Partition function of an Ising spin glass on the Petersen graph

Spins σ = ±1 on sites a to j have H = −ΣJσσ′ over 15 bonds.
J = 1: di, ej, gi, gj
J = −1: ab, af, bc, cd, de
J = 2: ae, bg, fh, fi
J = −2: ch, hj
Bound ln Z at kT = 2.

Bounds are rounded outwards (lower ones down, upper ones up), and the gaps between them come from the printed numbers.

As a trial state, keep only the tree ab, ae, af, bg, ch, di, fh, fi, hj. Correlations multiply along it, with t₁ = tanh(1/2) = 0.4621 and t₂ = tanh(1) = 0.7616, so the other bonds' J⟨σσ⟩ are: bc via afh, t₁²t₂²; cd via hfi, t₁t₂³; de via ifa, t₁²t₂²; ej via afh, t₁t₂³; gi via baf, t₁²t₂²; gj via bafh, −t₁²t₂³. Gibbs–Bogoliubov adds (3t₁²t₂² + 2t₁t₂³ − t₁²t₂³)/T to 10 ln 2 + 3 ln cosh(1/2) + 6 ln cosh(1), so ln Z ≥ 10.237. Retuning the tree's correlations gives 10.700, with af moving most, to −0.93.

If a random tree contains each bond with probability ρ, then H is the mean of tree models with couplings J/ρ, and convexity bounds ln Z from above. With the two trees
ab, af, bg, ch, de, di, fh, fi, hj
ae, bc, cd, ch, ej, fi, gi, gj, hj
equally likely, ln Z ≤ 10 ln 2 + (15/2) ln cosh(1) + (3/2) ln cosh(2) ≤ 12.173. Weighting all spanning trees by Π|J| makes ρ = |J| times the effective resistance: it runs from about 0.50 on af to about 0.73 on bg. The unrounded values give 12.106.

Any n sites can hold Σρ ≤ n − 1, and within that limit the best ρ evens out |J|/ρ. The densest part is the whole graph, with Σ|J| = 21 for nine tree bonds. So ln Z ≤ 10 ln 2 + 9 ln cosh(7/6) ≤ 12.027, whatever the signs.

Splitting Z by the relative signs of some spins merges them into one, which feels the sum of their fields. Each line bounds one branch's ln Z with its own best ρ, after any constant ΣJσσ′/T among the merged spins.
c = j: field −b − d + e + g − 4h; 9 ln 2 + ln cosh(2) + 7 ln cosh(17/14) ≤ 11.803
c = −j: field −b − d − e − g; 9 ln 2 + 7 ln cosh(15/14) + ln cosh(1) ≤ 10.097
c = j = b: field −a − d + e + 3g − 4h; −1/2 + 8 ln 2 + ln cosh(2) + ln cosh(3/2) + 5 ln cosh(13/10) ≤ 10.6182
c = j = −b: field a − d + e − g − 4h; 1/2 + 8 ln 2 + ln cosh(2) + 5 ln cosh(6/5) + ln cosh(1) ≤ 10.7725
c = −j = b: field −a − d − e + g; −1/2 + 8 ln 2 + 7 ln cosh(1) ≤ 8.0817
c = −j = −b: field a − d − e − 3g; 1/2 + 8 ln 2 + ln cosh(3/2) + 5 ln cosh(11/10) + ln cosh(1) ≤ 9.8941
c = j = b = e: field a − 2d + 3g − 4h; 7 ln 2 + ln cosh(2) + ln cosh(3/2) + 3 ln cosh(4/3) + ln cosh(1) ≤ 9.5884
c = j = b = −e: field −3a + 3g − 4h; −1 + 7 ln 2 + ln cosh(2) + 4 ln cosh(3/2) + ln cosh(1/2) ≤ 8.7190
c = j = −b = e: field 3a − 2d − g − 4h; 1 + 7 ln 2 + ln cosh(2) + 2 ln cosh(3/2) + 2 ln cosh(5/4) + ln cosh(1) ≤ 10.5932
c = j = −b = −e: field −a − g − 4h; 7 ln 2 + ln cosh(2) + 4 ln cosh(1) + ln cosh(1/2) ≤ 8.0323
c = −j = b = e: field a − 2d + g; −1 + 7 ln 2 + 3 ln cosh(1) + 3 ln cosh(5/6) ≤ 6.0930
c = −j = b = −e: field −3a + g; 7 ln 2 + ln cosh(3/2) + 2 ln cosh(1) + 2 ln cosh(3/4) + ln cosh(1/2) ≤ 7.2117
c = −j = −b = e: field 3a − 2d − 3g; 7 ln 2 + 2 ln cosh(3/2) + 3 ln cosh(7/6) + ln cosh(1) ≤ 8.6950
c = −j = −b = −e: field −a − 3g; 1 + 7 ln 2 + ln cosh(3/2) + 2 ln cosh(1) + 2 ln cosh(3/4) + ln cosh(1/2) ≤ 8.2117
The table sums Z over these branches and those of further splits, giving each its own retuned tree for the lower bound. The spins are picked greedily for the upper bound, in an untimed search. Gaps are relative to ln Z − 10 ln 2, which by enumeration is 3.979.
spins merged | ln Z ≥ | ln Z ≤ | gap | time
cj | 10.773 | 11.970 | 30% | 0.09 s
cjb | 10.818 | 11.623 | 20% | 0.2 s
cjbe | 10.860 | 11.227 | 9.2% | 0.2 s
cjbef | 10.889 | 11.171 | 7.1% | 0.3 s
cjbefi | 10.909 | 10.910 | 0.025% | 0.04 s

Of twelve rings of 5 bonds, abgje, bchjg, dejgi and fhjgi are frustrated; of ten rings of 6 bonds, abgjhf, aejgif, bcdejg and cdigjh are frustrated. Enumeration gives the levels −19 (×2), −15 (×6), −13 (×2), −11 (×30), … and ln Z = 10.910. Bethe's choice ρ = 1 gives 10.615, which the bounds already show to be too low. At other temperatures, without branching, ln Z is bounded as follows.
T | tree ≥ | exact | reweighted ≤
8 | 7.14 | 7.19 | 7.31
4 | 7.76 | 7.95 | 8.39
1 | 19.74 | 19.75 | 21.78
1/2 | 38.69 | 38.69 | 42.70